The spin of five strongly repelling electrons on a seven-dot piece of the triangular lattice

The dots, with one orbital each, lie on a triangular grid:

 1   2
   3   4   5
         6   7

The 10 nearest-neighbour bonds are 1–2–…–7, 1–3, 2–4, 4–6 and 5–7. The Hamiltonian is H = −t Σ hᵢⱼ + U Σ nᵢ↑nᵢ↓, where hᵢⱼ = Σσ (c†ᵢσ cⱼσ + h.c.) hops along a bond. Here t = 1, so energies are in units of t.

This finite Hubbard model holds five electrons, and E(S) is its lowest energy with total spin S. Which spin does the ground state have at large U, and from which U on can that be proved?

Each U that suffices for the proof is rounded up, as are bounds marked ≤. Ratios come from the printed numbers.

The one-electron levels are −3, −2, 0, 1 (three times) and 2. The fully polarized state fills the lowest five, for an energy of −3.0000 at any U. Let T be the hopping, P project on states with no doubly occupied dot, and Q = 1 − P. At U = ∞ only PTP is left.

S | multiplets in P | in Q | lowest of T | lowest of PTP
1/2 | 105 | 385 | −10.0000 | −4.6829
3/2 | 84 | 140 | −7.0000 | −4.0339
5/2 | 21 | 0 | −3.0000 | −3.0000

The doublet wins at U = ∞, and since that state feels no repulsion, its energy E* ≈ −4.6829 is an upper bound at every U. For another spin, let γ be the height of PTP above E*, and κ the depth of T below E*, so that Q(H − E*)Q ≥ U − κ. With B = QTP, the Schur complement shows that this spin lies above E* once U > κ + ‖B(PTP − E*)⁻¹B†‖, and more crudely once U > κ + ‖B‖²/γ. For S = 3/2 the crude value is about 2.3171 + 13.55/0.6490. Keeping all of QHQ gives the exact U at which the spin passes E*. Each value is rounded up and verified (0.03 s in all), and covers every larger U. S = 5/2 has no states in Q, and stays above E*.

S | κ | γ | ‖B‖² | U that suffices: crude | with the resolvent | with all of QHQ
3/2 | 2.3171 | 0.6490 | 13.55 | 23.2 | 18.9 | 13.8

So the ground state is a doublet for every U ≥ 13.8. The crude test asks for 1.68 times that, and the resolvent for 1.37 times. The doublet's own energy is lower at finite U, and an upper bound found at one U holds for all smaller U. Using it in place of E* extends the proof a step at a time.

from U | E(1/2) ≤ | first other spin to reach it | proved down to U
13.8 | −5.9956 | 3/2 | 2.42
2.42 | −8.4067 | none | 0

Together these prove S = 1/2 for all U ≥ 0. Uncertified values of E(S) − E*, for the spins that depend on U, are:

U | S = 1/2 | S = 3/2
0.5 | −4.923 | −2.068
1 | −4.565 | −1.842
2 | −3.948 | −1.452
5 | −2.702 | −0.704
10 | −1.700 | −0.192
20 | −0.952 | 0.178
50 | −0.405 | 0.448

Other electron numbers N < 7 go the same way. Near ties at U = ∞ are left undecided.

N | E* | other S | κ | γ | ‖B‖² | U with the resolvent | with all of QHQ
2 | −5.1296 (S = 0) | 1 | −0.1296 | 0.1296 | 0.00 | 0 | 0
3 | −5.9279 (S = 1/2) | 3/2 | −0.9279 | 0.9279 | 0.00 | 0 | 0
4 | −5.9920 (S = 0) | 1 | 2.0080 | 0.8237 | 13.91 | 17.2 | 12.1
4 | the same | 2 | −1.9920 | 1.9920 | 0.00 | 0 | 0
6 | −2.732 (S = 0 or 1, within 0.01) | – | – | – | – | – | –